Envelope bounds from Coulomb and oscillator tangents

(a) A particle in two dimensions has H = −∇² + V with V = 4 ln(r² + 1) + 4√(r² + 1) (ħ²/2m = 1). E(n, ℓ) is the level with n radial nodes and angular momentum ℓ. Enclose E(0, 0), E(0, 1) and E(0, 4).
(b) As in (a), with V = 4 ln(r² + 2) + 4√(r² + 4).
(c) As in (a), with V = 4 ln(r² + 4) + 4√(r² + 16).

Bounds are rounded outwards (lower ones down, upper ones up). Percentage gaps come from the rounded numbers as printed.

(a) Here V′ = 8r/(r² + 1) + 4r/√(r² + 1), and
  (r²V′)′ = 4r²(2r² + 3)/(r² + 1)^(3/2) + 8r²(r² + 3)/(r² + 1)² ≥ 0
  (V′/r)′ = −4r/(r² + 1)^(3/2) − 16r/(r² + 1)² ≤ 0
So V is convex in −1/r and concave in r². It lies above each tangent A − Z/r, with levels A − Z²/(2n + 2ℓ + 1)², and below each tangent B + ω²r², with levels B + ω(4n + 2ℓ + 2).

E(0, 0). The best Coulomb contact solves r³V′ = 1/2, near r = 0.471. At r = 1/2, Z = r²V′ = 4/5 + √5/5 and A = V + rV′ = 8/5 + 12√5/5 + 4 ln(5/4), so E ≥ 8/5 + 12√5/5 + 4 ln(5/4) − (4/5 + √5/5)² > 6.30. For the oscillator r³V′ = 2 near 0.693. At r = 2/3, ω² = V′/(2r) = 36/13 + 6√13/13 and B = V − rV′/2 = −16/13 + 4 ln(13/9) + 44√13/39, so E ≤ −16/13 + 4 ln(13/9) + 44√13/39 + 2√(36/13 + 6√13/13) < 8.52.

E(0, 1). The best Coulomb contact solves r³V′ = 9/2, near r = 0.880. At r = 5/6, Z = r²V′ = 500/183 + 125√61/549 and A = V + rV′ = 200/61 + 172√61/183 + 4 ln(61/36), so E ≥ 200/61 + 172√61/183 + 4 ln(61/36) − (500/549 + 125√61/1647)² > 10.46. For the oscillator r³V′ = 8 near 1.05. At r = 1, ω² = V′/(2r) = 2 + √2 and B = V − rV′/2 = −2 + 3√2 + 4 ln 2, so E ≤ −2 + 3√2 + 4 ln 2 + 4√(2 + √2) < 12.41.

E(0, 4). The best Coulomb contact solves r³V′ = 81/2, near r = 1.80. At r = 7/4, Z = r²V′ = 686/65 + 343√65/260 and A = V + rV′ = 392/65 + 114√65/65 + 4 ln(65/16), so E ≥ 392/65 + 114√65/65 + 4 ln(65/16) − (686/585 + 343√65/2340)² > 20.23. For the oscillator r³V′ = 50 near 1.94. At r = 2, ω² = V′/(2r) = 4/5 + 2√5/5 and B = V − rV′/2 = −16/5 + 12√5/5 + 4 ln 5, so E ≤ −16/5 + 12√5/5 + 4 ln 5 + 10√(4/5 + 2√5/5) < 21.63.

The bounds, and their gap as a share of the state's kinetic energy, are
level | lower | upper | numerical (uncertified) | kinetic energy (uncertified) | gap
E(0, 0) | 6.30 | 8.52 | 8.277 | 1.90 | 117%
E(0, 1) | 10.46 | 12.41 | 12.046 | 3.39 | 58%
E(0, 4) | 20.23 | 21.63 | 21.212 | 6.45 | 22%

(b) Here V′ = 8r/(r² + 2) + 4r/√(r² + 4), and
  (r²V′)′ = 8r²(r² + 6)/(r² + 4)^(3/2) + 8r²(r² + 6)/(r² + 2)² ≥ 0
  (V′/r)′ = −4r/(r² + 4)^(3/2) − 16r/(r² + 2)² ≤ 0
So V is convex in −1/r and concave in r².

E(0, 0). The best Coulomb contact solves r³V′ = 1/2, near r = 0.552. At r = 1/2, Z = r²V′ = 4/9 + √17/17 and A = V + rV′ = 8/9 + 36√17/17 + 4 ln(9/4), so E ≥ 8/9 + 36√17/17 + 4 ln(9/4) − (4/9 + √17/17)² > 12.39. For the oscillator r³V′ = 2 near 0.800. At r = 3/4, ω² = V′/(2r) = 64/41 + 8√73/73 and B = V − rV′/2 = −36/41 + 137√73/146 + 4 ln(41/16), so E ≤ −36/41 + 137√73/146 + 4 ln(41/16) + 2√(64/41 + 8√73/73) < 14.07.

E(0, 1). The best Coulomb contact solves r³V′ = 9/2, near r = 1.00. At r = 1, Z = r²V′ = 8/3 + 4√5/5 and A = V + rV′ = 8/3 + 24√5/5 + 4 ln 3, so E ≥ 8/3 + 24√5/5 + 4 ln 3 − (8/9 + 4√5/15)² > 15.58. For the oscillator r³V′ = 8 near 1.18. At r = 5/4, ω² = V′/(2r) = 64/57 + 8√89/89 and B = V − rV′/2 = −100/57 + 153√89/178 + 4 ln(57/16), so E ≤ −100/57 + 153√89/178 + 4 ln(57/16) + 4√(64/57 + 8√89/89) < 17.06.

E(0, 4). The best Coulomb contact solves r³V′ = 81/2, near r = 1.95. At r = 2, Z = r²V′ = 32/3 + 8√2 and A = V + rV′ = 16/3 + 12√2 + 4 ln 6, so E ≥ 16/3 + 12√2 + 4 ln 6 − (32/27 + 8√2/9)² > 23.50. For the oscillator r³V′ = 50 near 2.09. At r = 2, ω² = V′/(2r) = 2/3 + √2/2 and B = V − rV′/2 = −8/3 + 4 ln 6 + 6√2, so E ≤ −8/3 + 4 ln 6 + 6√2 + 10√(2/3 + √2/2) < 24.71.

The bounds, and their gap as a share of the state's kinetic energy, are
level | lower | upper | numerical (uncertified) | kinetic energy (uncertified) | gap
E(0, 0) | 12.39 | 14.07 | 13.938 | 1.46 | 115%
E(0, 1) | 15.58 | 17.06 | 16.851 | 2.71 | 55%
E(0, 4) | 23.50 | 24.71 | 24.428 | 5.60 | 22%

(c) Here V′ = 8r/(r² + 4) + 4r/√(r² + 16), and
  (r²V′)′ = 8r²(r² + 24)/(r² + 16)^(3/2) + 8r²(r² + 12)/(r² + 4)² ≥ 0
  (V′/r)′ = −4r/(r² + 16)^(3/2) − 16r/(r² + 4)² ≤ 0
So V is convex in −1/r and concave in r².

E(0, 0). The best Coulomb contact solves r³V′ = 1/2, near r = 0.650. At r = 2/3, Z = r²V′ = 8/15 + 16√37/333 and A = V + rV′ = 4/5 + 304√37/111 + 4 ln(40/9), so E ≥ 4/5 + 304√37/111 + 4 ln(40/9) − (8/15 + 16√37/333)² > 22.74. For the oscillator r³V′ = 2 near 0.935. At r = 1, ω² = V′/(2r) = 4/5 + 2√17/17 and B = V − rV′/2 = −4/5 + 4 ln 5 + 66√17/17, so E ≤ −4/5 + 4 ln 5 + 66√17/17 + 2√(4/5 + 2√17/17) < 23.92.

E(0, 1). The best Coulomb contact solves r³V′ = 9/2, near r = 1.16. At r = 6/5, Z = r²V′ = 216/85 + 432√109/2725 and A = V + rV′ = 36/17 + 4 ln(136/25) + 944√109/545, so E ≥ 36/17 + 4 ln(136/25) + 944√109/545 − (72/85 + 144√109/2725)² > 25.01. For the oscillator r³V′ = 8 near 1.36. At r = 4/3, ω² = V′/(2r) = 9/13 + 3√10/20 and B = V − rV′/2 = −16/13 + 4 ln(52/9) + 76√10/15, so E ≤ −16/13 + 4 ln(52/9) + 76√10/15 + 4√(9/13 + 3√10/20) < 26.13.

E(0, 4). The best Coulomb contact solves r³V′ = 81/2, near r = 2.18. At r = 9/4, Z = r²V′ = 1458/145 + 729√337/1348 and A = V + rV′ = 648/145 + 4 ln(145/16) + 418√337/337, so E ≥ 648/145 + 4 ln(145/16) + 418√337/337 − (162/145 + 81√337/1348)² > 31.12. For the oscillator r³V′ = 50 near 2.32. At r = 7/3, ω² = V′/(2r) = 36/85 + 6√193/193 and B = V − rV′/2 = −196/85 + 4 ln(85/9) + 674√193/579, so E ≤ −196/85 + 4 ln(85/9) + 674√193/579 + 10√(36/85 + 6√193/193) < 32.10.

The bounds, and their gap as a share of the state's kinetic energy, are
level | lower | upper | numerical (uncertified) | kinetic energy (uncertified) | gap
E(0, 0) | 22.74 | 23.92 | 23.848 | 1.09 | 108%
E(0, 1) | 25.01 | 26.13 | 26.022 | 2.07 | 54%
E(0, 4) | 31.12 | 32.10 | 31.935 | 4.53 | 22%